A particle in a decomino with two partitions

A · · B
C D E F
G H I J

A to J are unit squares. Walls of zero thickness stand between D and E and between E and I. Bound the lowest eigenvalue λ of the continuum −∇² in the lettered region, with ψ = 0 on its walls. Where is the coarse lower bound's slack?

Bounds are rounded outwards (lower ones down, upper ones up). Gaps come from the printed bounds.

Enlarging the region lowers λ, so the enclosing 4×3 box gives λ ≥ π²(1/16 + 1/9) ≥ 1.713. Rounding it into a disc of the same area 10 also lowers it (Faber–Krahn), so λ ≥ 2.4048²π/10 ≥ 1.816. Along a wall-to-wall chord of length ℓ, the kinetic energy is at least π²/ℓ² per unit probability. Summed over the axis-parallel chords through a point, 1/ℓ² is 1/16 + 1/9 = 25/144 in G and J; 1/16 + 1/4 = 5/16 in H; 1/9 + 1/4 = 13/36 in C and F; 1/4 + 1/4 = 1/2 in D; 1/16 + 1 = 17/16 in I; 1/9 + 1 = 10/9 in A and B; and no less in E. So λ ≥ 25π²/144 ≥ 1.713.

The inscribed 2×2 rectangle CDGH gives λ ≤ π²/2 ≤ 4.935. A better trial state mixes the normalized ground states of three rectangles, each extended by zero: u₁ on CDGH (2×2, level 4.935), u₂ on GHIJ (4×1, level 10.49) and u₃ on ACG (1×3, level 10.97). Where they overlap, (∫uᵢuⱼ, ∫∇uᵢ·∇uⱼ) is (0.360, 1.12) for u₁u₂; (0.486, 1.74) for u₁u₃; (0.0859, 0.148) for u₂u₃. These are rounded to the safe side, and ψ = 10u₁ + u₂ + u₃ has ∫ψ² ≥ 119.0918 and ∫|∇ψ|² ≤ 572.456, so λ ≤ 4.807.

Hersch's method gives each shared edge its own number p, and adds p∫ψ² over that edge to the energy on one side and −p∫ψ² on the other, which changes nothing in total. Each square then separates into intervals with these Robin coefficients at their ends (∞ at walls), and λ is at least the lowest square's level. The table gives each interval's two coefficients and its ground state, with rounded constants and coordinates measured within the square, and adds up the exact levels, each rounded down.

square | x ends: ground state | y ends: ground state | level ≥
A | (∞, ∞): sin(πx) | (−2.4, ∞): sinh(2.36(1−y)) | 9.86 − 5.56 = 4.30
B | (∞, ∞): sin(πx) | (−2.4, ∞): sinh(2.36(1−y)) | 9.86 − 5.56 = 4.30
C | (∞, 0.1): sin(1.63x) | (0.2, 2.4): sin(1.25(1−y) + 0.48) | 2.66 + 1.56 = 4.22
D | (−0.1, ∞): sin(1.50(1−x)) | (−0.2, ∞): sin(1.43(1−y)) | 2.26 + 2.05 = 4.31
E | (∞, −2.4): sinh(2.36x) | (∞, ∞): sin(πy) | −5.56 + 9.86 = 4.30
F | (2.4, ∞): sin(2.36(1−x)) | (−1.2, 2.4): sinh(1.11(1−y) + 0.50) | 5.58 − 1.23 = 4.35
G | (∞, −0.1): sin(1.50x) | (∞, −0.2): sin(1.43y) | 2.26 + 2.05 = 4.31
H | (0.1, 2.3): sin(1.18(1−x) + 0.47) | (∞, 0.2): sin(1.69y) | 1.39 + 2.85 = 4.24
I | (−2.3, 1): cosh(2.32(1−x) + 0.46) | (∞, ∞): sin(πy) | −5.38 + 9.86 = 4.48
J | (−1, ∞): (1−x) | (∞, 1.2): sin(2.09y) | 4.37

Hence λ ≥ 4.22, set by C. Subdividing tightens this. Each row below uses the optimal p on its grid for the lower bound, and Rayleigh–Ritz with piecewise biquadratic functions for the upper one. Graded parts grow as 1:3:5:… from both ends.

parts per side | numbers p | functions | lower | upper | gap/upper | time
1 | 10 | 21 | 4.27 | 4.59 | 7.0% | 9 ms
2 equal | 60 | 121 | 4.37 | 4.53 | 3.5% | 20 ms
4 equal | 280 | 561 | 4.438 | 4.511 | 1.6% | 40 ms
8 equal | 1200 | 2401 | 4.473 | 4.506 | 0.73% | 0.1 s
8 graded | 1200 | 2401 | 4.487 | 4.503 | 0.36% | 0.1 s
16 graded | 4960 | 9921 | 4.4976 | 4.5022 | 0.10% | 0.6 s

The certificate's 4.22 closes 89% of the gap between Faber–Krahn's 1.816 and the upper bound 4.5022.

With undivided squares, the best p makes all 10 levels equal, and their Lagrange multipliers act as probabilities. On the best trial state the 10 inequalities have a total slack of 4.5022 − 4.27 ≈ 0.23. The shares, uncertified, are:

square | multiplier | trial probability | slack
H | 27.5% | 26.7% | 39.9%
C | 27.4% | 26.6% | 39.0%
D | 24.1% | 24.0% | 11.1%
G | 17.6% | 21.0% | 0.5%
I | 1.7% | 0.9% | 4.7%
A | 1.6% | 0.8% | 4.6%
the other four together | 0.1% | <0.1% | 0.2%